Bounds on the spin states of a linear bridge between formally t₂g² and t₂g³ ions

The cluster has eight orbitals and nine electrons, with model parameters in eV:
- ion A: orbitals xz, yz and xy at ε = 0, with yz raised by 0.5; U = 3, J = 0.5
- ligand L: orbitals x and y at ε = −6; U = 4, J = 1.2
- ion B: orbitals xz, yz and xy at ε = −4; U = 3, J = 0.5
Each atom has Σ εᵢnᵢ + U Σ nᵢ↑nᵢ↓, plus Kanamori's (U − 5J/2)nᵢnⱼ − 2J Sᵢ·Sⱼ + J(c†ᵢ↑c†ᵢ↓cⱼ↓cⱼ↑ + h.c.) for each pair of its orbitals. The hopping −t Σσ (c†ᵢσ cⱼσ + h.c.) has t = 0.5 for A(xz)–L(x), A(yz)–L(y), B(xz)–L(x) and B(yz)–L(y).

E(S) is this finite model's lowest energy with total spin S, measured from −18 eV, the rounded minimum without hopping. Which spin is lowest, and how much of the Hilbert space does a proof need?

Bounds are rounded outwards (lower ones down, upper ones up, after a tiny safety margin that can shift even round values). Unless stated otherwise, differences and percentages come from the printed numbers.

Write n(s) for an atom with n electrons and spin s. The atomic multiplets used below are
- A: 1(1/2) at 0; 2(1) at 1.5 and 2; 2(0) at 2.5; 3(3/2) at 5; 3(1/2) at 6.293, 6.5 and 7.707
- L: 2(1) at −11.6; 3(1/2) at −12; 4(0) at −12
- B: 3(3/2) at −7.5; 3(1/2) at −6; 4(1) at −4.5; 5(1/2) at 0

Sort the states of spin S into classes by the multiplet on each atom. If a state's parts have lengths xₖ, then ⟨H⟩ ≥ Σ fₖxₖ² − 2Σ τₖₗxₖxₗ, where fₖ is class k's atomic energy and τₖₗ, for l < k, is the norm of the hopping between two classes. So this comparison matrix's lowest eigenvalue bounds E(S) from below. H also conserves the parity of the electron count in each of {A(xz), L(x), B(xz)}, {A(yz), L(y), B(yz)}, A(xy) and B(xy), so each parity sector can have its own matrix, and E(S) is at least the least of their bounds. Numerically a lowest state lies in (even, odd, odd, odd) for S = 1/2, 3/2 and 5/2. There the matrix has 128 classes for S = 1/2, 101 classes for S = 3/2 and 33 classes for S = 5/2, of which the table lists the main ones.

class | A L B | f | τ to earlier rows, S = 1/2 | τ to earlier rows, S = 3/2 | τ to earlier rows, S = 5/2 | x² at the bound, S = 1/2 | true weight
1 | 2(1) 4(0) 3(3/2) | 0 | – | – | – | 0.854 | 0.908
2 | 2(0) 4(0) 3(3/2) | 1 | no such state | – | no such state | – | –
3 | 1(1/2) 4(0) 4(1) | 1.5 | – | – | no such state | 0.012 | 0.004
4 | 2(1) 4(0) 3(1/2) | 1.5 | – | – | no such state | 0.012 | <10⁻⁵
5 | 2(1) 3(1/2) 4(1) | 3 | 0.707 to 1, 0.612 to 3, 0.612 to 4 | 0.707 to 1, 0.612 to 3, 0.612 to 4 | 0.707 to 1 | 0.070 | 0.049
6 | 2(1) 3(1/2) 4(1) | 3.5 | 0.612 to 3 | 0.612 to 3 | – | 0.002 | 0.0002
7 | 3(3/2) 3(1/2) 3(3/2) | 3.5 | 0.577 to 1 | 0.577 to 1 | 0.577 to 1 | 0.024 | 0.022
8 | 2(0) 3(1/2) 4(1) | 4 | 0.354 to 3 | 0.707 to 2, 0.354 to 3 | no such state | 0.0004 | 0.00004
9 | 3(1/2) 3(1/2) 3(3/2) | 4.793 | 0.462 to 1 | 0.462 to 1, 0.462 to 2 | 0.462 to 1 | 0.008 | 0.008
10 | 3(1/2) 3(1/2) 3(3/2) | 5 | 0.408 to 1 | 0.408 to 1, 0.707 to 2 | 0.408 to 1 | 0.006 | 0.006
11 | 3(3/2) 3(1/2) 3(1/2) | 5 | 0.577 to 4 | 0.577 to 4 | – | 0.0006 | <10⁻⁵
12 | 3(1/2) 3(1/2) 3(3/2) | 6.207 | 0.191 to 1 | 0.191 to 1, 0.191 to 2 | 0.191 to 1 | 0.0009 | 0.0009
13 | 3(3/2) 2(1) 4(1) | 6.9 | 0.577 to 5, 0.577 to 6, 0.500 to 7, 0.540 to 11 | 0.577 to 5, 0.577 to 6, 0.500 to 7, 0.661 to 11 | 0.456 to 5, 0.456 to 6, 0.500 to 7, 0.540 to 11 | 0.002 | 0.0006
14 | 2(1) 2(1) 5(1/2) | 7.9 | 0.707 to 5 | 0.707 to 5 | 0.707 to 5 | 0.0007 | 0.0004
the rest | … | … | … | … | … | 0.007 | 0.001

With their entries unrounded, the whole matrices' lowest eigenvalues are at least −0.3852, −0.4001 and −0.3399. Next, keep all states below a cut in f. Alone they give an upper bound. Keeping their coupling to the rest, whose own block is replaced by floors from its comparison matrix, gives a lower bound. For S = 1/2 the cuts keep 3, 50, 283, 812 and 1533 of 2352 states. The last row is a verified diagonalization, and the others took 69 s in all.

method | E(1/2) | E(3/2) | E(5/2)
classes by charge alone | ≥ −0.5940 | ≥ −0.5931 | ≥ −0.3795
classes by multiplet | ≥ −0.4722 | ≥ −0.5193 | ≥ −0.3905
classes by multiplet and parity | ≥ −0.3852 | ≥ −0.4001 | ≥ −0.3399
cut at 1 eV | [−0.386, 0.001] | [−0.401, 0.001] | [−0.340, 0.001]
cut at 3 eV | [−0.386, 0.001] | [−0.400, 0.001] | [−0.340, 0.001]
cut at 6 eV | [−0.3542, −0.3166] | [−0.3484, −0.3150] | [−0.3395, −0.3124]
cut at 10 eV | [−0.3392, −0.3301] | [−0.3366, −0.3291] | [−0.3318, −0.3272]
cut at 16 eV | [−0.3378, −0.3371] | [−0.3353, −0.3346] | [−0.3310, −0.3304]
all states | [−0.33776, −0.33775] | [−0.33525, −0.33524] | [−0.33098, −0.33097]

For S = 1/2 the multiplet bound in the sector shown misses the last row's upper end by 0.04745 eV, or 14% of |E(1/2)|, which measures the gain from hopping. Making the true state's couplings between classes all negative accounts for 2% of the unrounded slack; that part is interference around loops of classes. Finer classes needn't help: for S = 5/2, splitting the charge classes by multiplet lowers the bound. The ground state is a doublet, as the same diagonalization puts the spins not shown at or above 3.395 eV, and the quartet is 2.50 to 2.52 meV higher. Given its upper bound, the rows down to the cut at 10 eV already exclude the other spins shown. Comparing the bounds by multiplet and parity with each other would wrongly favour S = 3/2. Successive intervals from S = 1/2 are in the ratio 1 : 1.70, where a Heisenberg coupling gives 1 : 5/3 and pure double exchange gives equal ones.

With every hopping scaled, the bound by multiplet and parity and a numerical eigenvector give these brackets.

factor | E(1/2) | E(3/2) | E(5/2) | width/|E(1/2)|
0.25 | [−0.02173, −0.02156] | [−0.02179, −0.02155] | [−0.02158, −0.02154] | 0.79%
0.5 | [−0.0885, −0.0858] | [−0.0894, −0.0856] | [−0.08602, −0.08541] | 3.1%
1.5 | [−1.046, −0.742] | [−1.082, −0.732] | [−0.753, −0.711] | 41%
2 | [−2.261, −1.287] | [−2.222, −1.261] | [−1.316, −1.199] | 76%